Two spinless fermions on a ring with a barrier

Two spinless fermions (ħ = m = 1) move in the continuum on a ring of circumference 16, with −8 ≤ x ≤ 8, in the potential v(x) = χ[−0.25, 0.25], where χ is 1 on its interval and 0 elsewhere. They have the Rydberg-dressed repulsion w(r) = 2/[1 + (r/2)⁶] along the chord r = (16/π)|sin(πΔx/16)|. E is the lowest level without flux. What does a flux Φ of half a quantum do?

Bounds, including those on w and one-particle levels, are rounded outwards (lower ones down, upper ones up). Tabulated gaps come from the printed numbers.

The lowest one-particle levels are:
Φ | orbital | free wavenumber | energy to first order in v | certified at least
0 | 1 | 0 | 0 + 0.0313 | 0.0128
0 | 2, 3 | ±(1/8)π | 0.0771 + 0.0313 ± 0.0310 | 0.0772, 0.1232
0 | 4, 5 | ±(1/4)π | 0.3084 + 0.0313 ± 0.0305 | 0.3091, 0.3658
0 | 6, 7 | ±(3/8)π | 0.6940 + 0.0313 ± 0.0295 | 0.6956, 0.7549
½ | 1, 2 | ±(1/16)π | 0.0193 + 0.0313 ± 0.0312 | 0.0193, 0.0529
½ | 3, 4 | ±(3/16)π | 0.1735 + 0.0313 ± 0.0308 | 0.1739, 0.2268
Dropping w gives E ≥ 0.0128 + 0.0772 = 0.0900, and w ≥ w(16/π) ≥ 0.007 raises that to 0.0970.

A preliminary trial state gives E ≤ 0.13. Bazley's inequality w ≥ P[P(w + c)⁻¹P]⁻¹P − c holds for any projection P and shift c > 0. If P keeps the orbital products with energy under the cutoff 0.13 + c, all others stay at or above 0.13, and a finite matrix gives the bound. For the orbitals (1,2) alone, ⟨w⟩ ≈ 0.558 − 0.466 ≈ 0.092 would become 1/13.67 − 0.05 ≈ 0.023 at c = 0.05. The cutoff 0.18 keeps (1,2) and (1,3), where 1/(w + 0.05) ≈ [[13.673, 0], [0, 12.753]]. From unrounded entries and orbital energies, H becomes [[0.113, 0], [0, 0.165]], which gives 0.113. The best trial state's main configurations in the first eight orbitals have these uncertified weights.
orbitals | energy | in that matrix's lowest state | in the best trial state
(1,2) | 0.0128 + 0.0772 = 0.0900 | 1.0000 | 0.9334
(2,3) | 0.0772 + 0.1232 = 0.2004 | left out | 0.0332
(3,4) | 0.1232 + 0.3091 = 0.4323 | left out | 0.0160
(2,5) | 0.0772 + 0.3658 = 0.4430 | left out | 0.0129
(1,4) | 0.0128 + 0.3091 = 0.3219 | left out | 0.0028
(5,6) | 0.3658 + 0.6956 = 1.0614 | left out | 0.0007
(4,7) | 0.3091 + 0.7549 = 1.0640 | left out | 0.0007
all others | – | under 0.0005 | 0.0003

Rayleigh–Ritz gives upper bounds, and gaps are relative to w's effect, 0.0400.
c | cutoff | states | lower | upper | gap | time
0.05 | 0.18 | 2 | 0.113 | 0.182 | 173% | 20 ms
0.3 | 0.43 | 6 | 0.127 | 0.159 | 80% | 20 ms
1 | 1.13 | 20 | 0.12983 | 0.13014 | 0.78% | 20 ms
3 | 3.13 | 57 | 0.129964 | 0.130039 | 0.19% | 20 ms
10 | 10.13 | 200 | 0.1299861 | 0.1299891 | 0.0075% | 50 ms
At the fixed cutoff 3.13, c = 0.15 gives 0.129798, c = 1.5 gives 0.129926, c = 3 gives 0.129964 and c = 3.3 gives only the omitted states' 3.13 − 3.3 = −0.17. Altogether 0.1299861 ≤ E ≤ 0.1299891. Even without w, the enclosures of the orbital energies would leave a gap of 2.1×10⁻⁶.

The same method encloses the other state.
state | bound without w | main orbitals and weight | lower | upper | minus E
lowest level at Φ = ½ | 0.0722 | (1,2), 94% | 0.1141991 | 0.1142058 | [−0.0157900, −0.0157803]
The flux lowers the ground state by between 0.0157803 and 0.0157900.

Other repulsions give:
w | ground state at Φ = 0 | at Φ = ½ | shift
0.2/[1 + (r/2)⁶] | [0.09793, 0.09794] | [0.08041, 0.08042] | [−0.01753, −0.01751]
0.5/[1 + (r/2)⁶] | [0.10627, 0.10628] | [0.08926, 0.08928] | [−0.01702, −0.01699]
1/[1 + (r/2)⁶] | [0.11611, 0.11612] | [0.09969, 0.09970] | [−0.01643, −0.01641]
3/[1 + (r/2)⁶] | [0.14082, 0.14083] | [0.12540, 0.12541] | [−0.01543, −0.01541]